Necessary and sufficient conditions for the well e^(−r) + 10e^(−8r) to bind

In the continuum in three dimensions, H = −∇² − g v(r) (ħ = 1, mass ½), with v(r) = e^(−r) + 10e^(−8r). For angular momenta ℓ = 0, 1, 2, 3, 4, 6 and 15, bound the coupling at which the first bound state appears.

Bounds and their coefficients are rounded outwards (lower bounds down, sufficient couplings up). The table of lower bounds and the errors come from the printed numbers.

With t = ln r and λ = ℓ + ½, a sector binds exactly when some w(t), which stands for √r times the radial function, has ∫(w′² + λ²w²) dt < g∫q w² dt, where q = r²v. Hölder's inequality and the sharp Sobolev inequality on the line then require g^p I(p) ≥ C(2λ)^(2p−1), with I(p) = ∫q^p dt and C = p^p Γ(p)²/((p − 1)^(p−1) Γ(2p)) (Glaser–Martin–Grosse–Thirring). p = 1 is Bargmann's condition.

I(1) = ∫ [r e^(−r) + 10r e^(−8r)] dr = 1 + 5/32 = 37/32 = 1.15625, so g ≥ 64λ/37
I(5/4) = ∫ r^(3/2) (e^(−r) + 10e^(−8r))^(5/4) dr ≈ 0.860266, so g ≥ 2.9084λ^(6/5)
I(3/2) = ∫ r²(e^(−r) + 10e^(−8r))^(3/2) dr ≈ 0.6565409, so g ≥ 3.3807λ^(4/3)
I(2) = ∫ [r³e^(−2r) + 20r³e^(−9r) + 100r³e^(−16r)] dr = 3/8 + 40/2187 + 75/8192 = 7210169/17915904 ≈ 0.402445, so g ≥ 3.6403λ^(3/2)
I(3) = ∫ [r⁵e^(−3r) + 30r⁵e^(−10r) + 300r⁵e^(−17r) + 1000r⁵e^(−24r)] dr = 40/243 + 9/2500 + 36000/24137569 + 625/995328 ≈ 0.170328, so g ≥ 3.4834λ^(5/3)
I(4) = ∫ [r⁷e^(−4r) + 40r⁷e^(−11r) + 600r⁷e^(−18r) + 4000r⁷e^(−25r) + 10000r⁷e^(−32r)] dr ≈ 0.0782971, so g ≥ 3.2437λ^(7/4)
I(6) = ∫ [r¹¹e^(−6r) + 60r¹¹e^(−13r) + 1500r¹¹e^(−20r) + 20000r¹¹e^(−27r) + 150000r¹¹e^(−34r) + 600000r¹¹e^(−41r) + 1000000r¹¹e^(−48r)] dr ≈ 0.0184641, so g ≥ 2.9020λ^(11/6)
p → ∞ is Hardy's bound. q peaks at r ≈ 2.00, where dq/dr = −r(r − 2)e^(−r) − 20r(4r − 1)e^(−8r) vanishes, and q ≤ 0.54135 gives g ≥ 1.8472λ².

The resulting lower bounds on g are:
ℓ | p = 1 | 5/4 | 3/2 | 2 | 3 | 4 | 6 | ∞
0 | 0.864 | 1.265 | 1.341 | 1.287 | 1.09 | 0.964 | 0.814 | 0.461
1 | 2.59 | 4.73 | 5.80 | 6.68 | 6.84 | 6.59 | 6.10 | 4.15
2 | 4.32 | 8.73 | 11.4 | 14.3 | 16.04 | 16.12 | 15.56 | 11.5
3 | 6.05 | 13.0 | 17.9 | 23.8 | 28.1 | 29.05 | 28.85 | 22.6
4 | 7.78 | 17.6 | 25.1 | 34.7 | 42.7 | 45.09 | 45.73 | 37.4
6 | 11.2 | 27.4 | 41.0 | 60.3 | 78.8 | 85.8 | 89.75 | 78.0
15 | 26.8 | 77.9 | 130 | 222 | 335 | 392 | 441 | 443

As v never rises, the s wave also needs √g ∫√v dr ≥ π/2 (Calogero–Cohn), and ∫√v dr ≈ 2.40680 gives g ≥ 0.42. Martin's s-wave condition is g² ∫v dr ∫r²v dr ≥ 1. Here ∫v dr = 1 + 5/4 = 9/4 = 2.25 and ∫r²v dr = 2 + 5/128 = 261/128 ≈ 2.03906, so g ≥ 0.46.

Any trial w gives a sufficient coupling, the left side's integral over the right's. Calogero's has a kink at r = R, and the Sobolev optimizers are smooth.
ℓ = 0: √min(r/R, R/r) with R = 1.7 gives 1/0.61916, or 1.62. √sech(ln(r/1.5)) gives (3π/8)/0.858775, or 1.3719.
ℓ = 1: min(r/R, R/r)^(3/2) with R = 1.9 gives 3/0.30975, or 9.69. sech²(3 ln(r/1.7)/4) gives (24/5)/0.683429, or 7.024.
ℓ = 2: min(r/R, R/r)^(5/2) with R = 1.9 gives 5/0.20226, or 24.8. sech³(5 ln(r/1.8)/6) gives (64/7)/0.560319, or 16.318.
ℓ = 3: min(r/R, R/r)^(7/2) with R = 2 gives 7/0.14897, or 47.0. sech³(7 ln(r/1.9)/6) gives (64/5)/0.437501, or 29.258.
ℓ = 4: min(r/R, R/r)^(9/2) with R = 2 gives 9/0.11751, or 76.6. sech⁵(9 ln(r/1.9)/10) gives (1536/77)/0.434418, or 45.920.
ℓ = 6: min(r/R, R/r)^(13/2) with R = 2 gives 13/0.082328, or 158.0. sech⁸(13 ln(r/1.9)/16) gives (32768/935)/0.387342, or 90.48.
ℓ = 15: min(r/R, R/r)^(31/2) with R = 2 gives 31/0.034853, or 890. sech⁸(31 ln(r/2)/16) gives (1015808/12155)/0.174769, or 478.2.

A validated node count gives the true thresholds, and relative errors are measured from the middle of its interval. The table has them for the better upper bound and for the best finite p above. Its last columns share out the latter's loss, unless that is negligible, between the two inequalities, in the true state (uncertified).
ℓ | between | upper bound's error | p | its error | Hölder's share | Sobolev's
0 | 1.36572 and 1.36573 | 0.45% | 3/2 | 1.8% | 80% | 20%
1 | 6.9600 and 6.9601 | 0.92% | 3 | 1.7% | 68% | 32%
2 | 16.2424 and 16.2425 | 0.47% | 4 | 0.75% | 66% | 34%
3 | 29.2010 and 29.2011 | 0.20% | 4 | 0.52% | 74% | 26%
4 | 45.8432 and 45.8433 | 0.17% | 6 | 0.25% | 63% | 37%
6 | 90.195 and 90.196 | 0.32% | 6 | 0.49% | 59% | 41%
15 | 472.59 and 472.60 | 1.2% | 6 | 6.7% | 53% | 47%